Barta's rule for the spin-1/2 XXZ model on a graph of six sites and seven bonds

The bonds ⟨ij⟩ are 1–2, 2–3, 2–4, 2–5, 3–5, 4–5, 5–6. H = Σ J [SᵢˣSⱼˣ + SᵢʸSⱼʸ + Δ SᵢᶻSⱼᶻ], in the sector whose total Sᶻ is N below its maximum. Does Barta's rule, that E₀ ≥ min Hψ/ψ for positive ψ, apply to the lowest level E₀ of the sector named? Enclose that level.
  (a) N = 3; J = 4; Δ = −2; odd under the site swap (1 6)(2 5)(3 4), odd under the site swap (1 6)(2 5) and odd under ↑ ↔ ↓
  (b) N = 3; J = 4 on 2–5 and 8 elsewhere; Δ = 2; even under the site swap (1 6)(2 5)(3 4), even under the site swap (1 6)(2 5) and even under ↑ ↔ ↓
  (c) N = 3; J = 4; Δ = 2; even under the site swap (1 6)(2 5)(3 4), even under the site swap (1 6)(2 5) and even under ↑ ↔ ↓

Bounds are rounded outwards (lower ones down, upper ones up). Percentages come from the rounded numbers as printed.

(a) The amplitudes (with their weights) are ψ₁ on ↓↓↓↑↑↑ (4), ψ₂ on ↓↓↑↑↓↑ (4), ψ₃ on ↓↓↑↑↑↓ (4), ψ₄ on ↓↑↓↑↓↑ (4). Configurations unrelated to these vanish in this sector. The weight w counts the configurations that share an amplitude, up to a sign. H is symmetric for the squared norm Σ wψ², and ⟨H⟩ = Σ wψ(Hψ)/Σ wψ². Now
  (Hψ)₁ = −2ψ₁ + 4ψ₂ + 2ψ₄
  (Hψ)₂ = 4ψ₁ + 6ψ₂ + 2ψ₃ + 4ψ₄
  (Hψ)₃ = 2ψ₂
  (Hψ)₄ = 2ψ₁ + 4ψ₂ + 6ψ₄
The rule needs every off-diagonal element of H to be negative or zero. Around ψ₂ → ψ₁ → ψ₄ → ψ₂ the elements are 4, 2, 4. An odd number are positive, and changing the signs of amplitudes keeps the elements' product. So they cannot all be made negative, and the rule does not apply.

For an upper bound, ψ = (9, −4, 2, 0) has Hψ = (−34, 16, −8, 2) and ⟨H⟩ = (−1224 − 256 − 64)/(324 + 64 + 16) = −386/101 ≤ −3.8217. Yet (1, 3, 1, 1) goes to (12, 28, 6, 20), from which the rule would give the false E₀ ≥ 6.

Making every off-diagonal element negative can only lower E₀, as replacing ψ by |ψ| shows, and then the rule holds. That matrix maps (7, 4, 2, 3) to (−36, −20, −8, −12), so E₀ ≥ −36/7 ≥ −5.1429. Completing squares keeps the signs:
  ⟨ψ|H + 4|ψ⟩ = 4(ψ₂ + 2ψ₃)² + 8(ψ₁ + 2ψ₂ + ψ₄)² + 4ψ₂² + 32ψ₄² ≥ 0,
so E₀ ≥ −4.

Hence −4 ≤ E₀ ≤ −3.8217, a gap of 9.8% of the trial energy's depth below the best unsymmetrized configuration (at −2). Numerically (uncertified) E₀ ≈ −3.8261, so the lower bound has 98% of the slack.

(b) The amplitudes (with their weights) are ψ₁ on ↓↓↓↑↑↑ (4), ψ₂ on ↓↓↑↑↓↑ (4), ψ₃ on ↓↓↑↑↑↓ (4), ψ₄ on ↓↑↓↑↓↑ (4), ψ₅ on ↓↑↓↑↑↓ (4). Now
  (Hψ)₁ = 6ψ₁ + 8ψ₂ + 2ψ₄
  (Hψ)₂ = 8ψ₁ − 14ψ₂ + 4ψ₃ + 8ψ₄
  (Hψ)₃ = 4ψ₂ + 8ψ₅
  (Hψ)₄ = 2ψ₁ + 8ψ₂ − 10ψ₄ + 8ψ₅
  (Hψ)₅ = 8ψ₃ + 8ψ₄ − 6ψ₅
Around ψ₂ → ψ₁ → ψ₄ → ψ₂ the elements are 8, 2, 8, so again the rule does not apply.

For an upper bound, ψ = (−2, 9, −3, −8, 5) has Hψ = (44, −218, 76, 188, −118) and ⟨H⟩ = (−352 − 7848 − 912 − 6016 − 2360)/(16 + 324 + 36 + 256 + 100) = −4372/183 ≤ −23.8907. Yet (2, 1, 1, 1, 1) goes to (22, 14, 12, 10, 10), from which the rule would give the false E₀ ≥ 10.

With its off-diagonal elements made negative, H maps (2, 6, 2, 5, 3) to (−46, −148, −48, −126, −74), so E₀ ≥ −126/5 = −25.2. Better,
  ⟨ψ|H + 24|ψ⟩ = (8/3)(ψ₂ + 6ψ₃ + 2ψ₅)² + (8/15)(15ψ₁ + 4ψ₂ + ψ₄)² + (8/69)(−2ψ₂ + 12ψ₄ + 23ψ₅)² + (704/6555)(16ψ₂ + 19ψ₄)² + (16/19)ψ₂² ≥ 0,
so E₀ ≥ −24.

Hence −24 ≤ E₀ ≤ −23.8907, a gap of 1.1% of the trial energy's depth below the best unsymmetrized configuration (at −14). Numerically E₀ ≈ −23.9027, so the lower bound has 89% of the slack.

(c) Now
  (Hψ)₁ = 2ψ₁ + 4ψ₂ + 2ψ₄
  (Hψ)₂ = 4ψ₁ − 6ψ₂ + 2ψ₃ + 4ψ₄
  (Hψ)₃ = 2ψ₂ + 4ψ₅
  (Hψ)₄ = 2ψ₁ + 4ψ₂ − 6ψ₄ + 4ψ₅
  (Hψ)₅ = 4ψ₃ + 4ψ₄ − 2ψ₅
Around ψ₂ → ψ₁ → ψ₄ → ψ₂ the elements are 4, 2, 4, so again the rule does not apply.

For an upper bound, ψ = (1, −8, 3, 9, −5) has Hψ = (−12, 94, −36, −104, 58) and ⟨H⟩ = (−48 − 3008 − 432 − 3744 − 1160)/(4 + 256 + 36 + 324 + 100) = −1049/90 ≤ −11.6555. Yet (2, 1, 1, 1, 1) goes to (10, 8, 6, 6, 6), from which the rule would give the false E₀ ≥ 5.

With its off-diagonal elements made negative, H maps (5, 12, 4, 12, 6) to (−62, −148, −48, −154, −76), so E₀ ≥ −77/6 ≥ −12.8334. Better,
  ⟨ψ|H + 12|ψ⟩ = (8/5)(2ψ₃ + 2ψ₄ + 5ψ₅)² + (8/7)(7ψ₁ + 2ψ₂ + ψ₄)² + (8/119)(17ψ₂ + 7ψ₃ + 12ψ₄)² + (64/765)(−16ψ₃ + 9ψ₄)² + (152/9)ψ₃² ≥ 0,
so E₀ ≥ −12.

Hence −12 ≤ E₀ ≤ −11.6555, a gap of 6.1% of the trial energy's depth below the best unsymmetrized configuration (at −6). Numerically E₀ ≈ −11.6575, so the lower bound has over 99% of the slack.